The 4dσ level of CaH²⁰⁺ at R = 2 bohr

An electron in ℝ³ has H = −½Δ − 20/r_A − 1/r_B in atomic units, with A and B fixed 2 apart. In ξ = (r_A+r_B)/2 and η = (r_B−r_A)/2, 4dσ has axial angular momentum m = 0, one node in ξ and 2 nodes in η. We enclose the 4dσ eigenvalue E.

Bounds are rounded outwards (lower ones down, upper ones up). Gaps and percentages come from the printed numbers, unless stated otherwise.

At R = 0 the level is the 4d state of charge 21, at −441/32. 2sσ, 3pσ and 4dσ never cross, so at large R they end at −50 (n = 2 on A), −200/9 (n = 3 on A) and −25/2 (n = 4 on A), 4dσ with parabolic numbers n₁ = 1, n₂ = 2. The multipole series −25/2 − 1/R − 3/(10R²) + 9/(50R³) estimates −13.053, without proof.

With E = −(1/2)p², 2r_Ar_B(H−E) splits into
X = −∂(ξ²−1)∂ + p²(ξ²−1) − 42ξ on ξ > 1 and Y = −∂(1−η²)∂ + p²(1−η²) − 38η on |η| < 1.
Let α be X's second eigenvalue, and β Y's third. Both grow with p, and they cancel at the p of 4dσ. So any p and λ with α ≥ λ ≥ −β prove E ≥ −(1/2)p², and the reverse inequalities prove the reverse.

For a lower bound take p = 5.15 and λ = −18.8, and put ν = 42/2p = 420/103 and x = 10.3(ξ−1). Expand in Laguerre functions, f = e^(−x/2) Σ cₖLₖ(x). X is the diagonal 20.6(k+1/2) − ν(ν−1) − 42, plus D†D with D = x d/dx + x/2 − 317/103. D†D is a sum of squares that link neighbouring k. Dropping the squares that reach k ≥ 3 can only lower X + 18.8. It leaves a diagonal tail ≥ 36.3 and this form, exact in the proof and rounded here:
−25.45c₀² − 4.850c₁² + 15.75c₂² + (3.078c₀ + c₁)² + (2.078c₁ + 2c₂)².
Gaussian elimination, here and below on the exact form, gives the pivots −16.0 (c₀), 1.06 (c₁), 3.46 (c₂). Each negative one counts an eigenvalue under λ, and with one negative pivot, α ≥ −18.8.

On series Σ (2l+1)uₗPₗ(η) of Legendre polynomials, Y − 18.8 has the form Σ [(2l+1)(l²+l−56.8)uₗ² + 38(l+1)(uₗ−uₗ₊₁)² + 26.5225(l+1)(l+2)(uₗ−uₗ₊₂)²/(2l+3)]. Dropping the squares that reach l ≥ 10 leaves a tail ≥ 53.2 and this symmetric 10×10 band matrix:
l | diagonal | to l+1 | to l+2 | pivot
0 | −1.118 | −38 | −17.68 | −1.12
1 | −18.57 | −76 | −31.83 | 1273
2 | −0.8512 | −114 | −45.47 | 62.3
3 | 43.17 | −152 | −58.94 | −121
4 | 128.6 | −190 | −72.33 | 516
5 | 267.8 | −228 | −85.69 | 284
6 | 473.0 | −266 | −99.02 | 261
7 | 756.0 | −304 | −112.3 | 293
8 | 1003 | −342 | – | 328
9 | 1085 | – | – | 256
With 2 negative pivots, β ≥ 18.8 and E ≥ −(1/2)(5.15)² ≥ −13.27.

For an upper bound keep every square, but set the coefficients with k ≥ 3 or l ≥ 10 to zero, which can only raise α and β. At p = 5.1, λ = −19 and ν = 70/17, X + 19 gives
−25.64c₀² − 5.237c₁² + 15.16c₂² + (3.118c₀ + c₁)² + (2.118c₁ + 2c₂)² + (1.118c₂)²,
with pivots −15.9 (c₀), 0.858 (c₁), −0.502 (c₂), so α < −19. Y − 19 gives Σ [(2l+1)(l²+l−57)uₗ² + 38(l+1)(uₗ−uₗ₊₁)² + 26.01(l+1)(l+2)(uₗ−uₗ₊₂)²/(2l+3)]:
l | diagonal | to l+1 | to l+2 | pivot
0 | −1.66 | −38 | −17.34 | −1.66
1 | −19.79 | −76 | −31.21 | 850
2 | −3.071 | −114 | −44.59 | 56.9
3 | 40.01 | −152 | −57.8 | −145
4 | 124.5 | −190 | −70.94 | 462
5 | 262.8 | −228 | −84.03 | 265
6 | 467.0 | −266 | −97.10 | 234
7 | 749.2 | −304 | −110.2 | 219
8 | 1121 | −342 | – | 172
9 | 1595 | – | – | −319
With 3 negative pivots, β < 19 and E < −13.00.

Keeping N Laguerre and L Legendre terms, and tuning p, gives these bounds on E. The spreads are the distances between the two bounds on α, and on β, at the true p.
N | L | α spread | β spread | lower | upper | gap/(−E) | time
0 | 0 | – | – | −78.5 | none | – | 5 ms
3 | 4 | 0.05 | 46 | −37.9 | −7.6 | 232% | 9 ms
3 | 6 | 0.05 | 22 | −24.5 | −10.9 | 104% | 8 ms
3 | 8 | 0.05 | 4 | −14.3 | −12.6 | 13% | 8 ms
3 | 10 | 0.05 | 0.3 | −13.15 | −13.02 | 1.0% | 8 ms
4 | 12 | 3×10⁻⁶ | 0.005 | −13.0439 | −13.0421 | 0.014% | 8 ms
4 | 14 | 3×10⁻⁶ | 3×10⁻⁵ | −13.042324 | −13.042312 | 9.2×10⁻⁵% | 9 ms
4 | 16 | 3×10⁻⁶ | 9×10⁻⁸ | −13.04231378 | −13.04231280 | 7.5×10⁻⁶% | 10 ms
The first row, with no squares, solves 6p + 21/p − 441/p² = 74. With long cuts but one whole group of squares omitted, the bound is −27.7 without 38(1−η) (112% too low), −26.7 without p²(1−η²) (105% too low) and −14.6 without D†D (12% too low). The estimate −13.053 was 0.082% too low.

Uncertified, the eigenfunctions of X and Y for 4dσ have ⟨ξ⟩ = 1.337, ⟨ξ²⟩ = 1.861, ⟨η⟩ = 0.525 and ⟨η²⟩ = 0.371. So ⟨1/r_A⟩ = (1.337 + 0.525)/(1.861 − 0.371) = 1.25, ⟨1/r_B⟩ = (1.337 − 0.525)/(1.861 − 0.371) = 0.545. Their unrounded values give ⟨−½Δ⟩ = 12.5 and, by the virial theorem, dE/dR = 0.27.

Going through the united atom's n = 4 shell, cuts that reach a gap of 0.01% before rounding give:
level | ξ, η nodes | p | N | L | E
4sσ | 3, 0 | 5.1 | 5 | 10 | [−12.845, −12.844]
4pσ | 2, 1 | 5.1 | 4 | 11 | [−12.917, −12.915]
4pπ | 2, 0 | 5.1 | 4 | 10 | [−12.877, −12.875]
4dσ | 1, 2 | 5.1 | 4 | 13 | [−13.043, −13.042]
4dπ | 1, 1 | 5.1 | 4 | 11 | [−12.969, −12.967]
4dδ | 1, 0 | 5.1 | 3 | 9 | [−12.917, −12.915]
4fσ | 0, 3 | 5.2 | 3 | 14 | [−13.405, −13.403]
4fπ | 0, 2 | 5.1 | 3 | 12 | [−13.156, −13.155]
4fδ | 0, 1 | 5.1 | 3 | 11 | [−13.039, −13.038]
4fφ | 0, 0 | 5.1 | 3 | 9 | [−12.967, −12.966]
This proves 4fσ < 4fπ < 4dσ < 4fδ < (4dπ, 4fφ, overlapping) < (4pσ, 4dδ, overlapping) < 4pπ < 4sσ.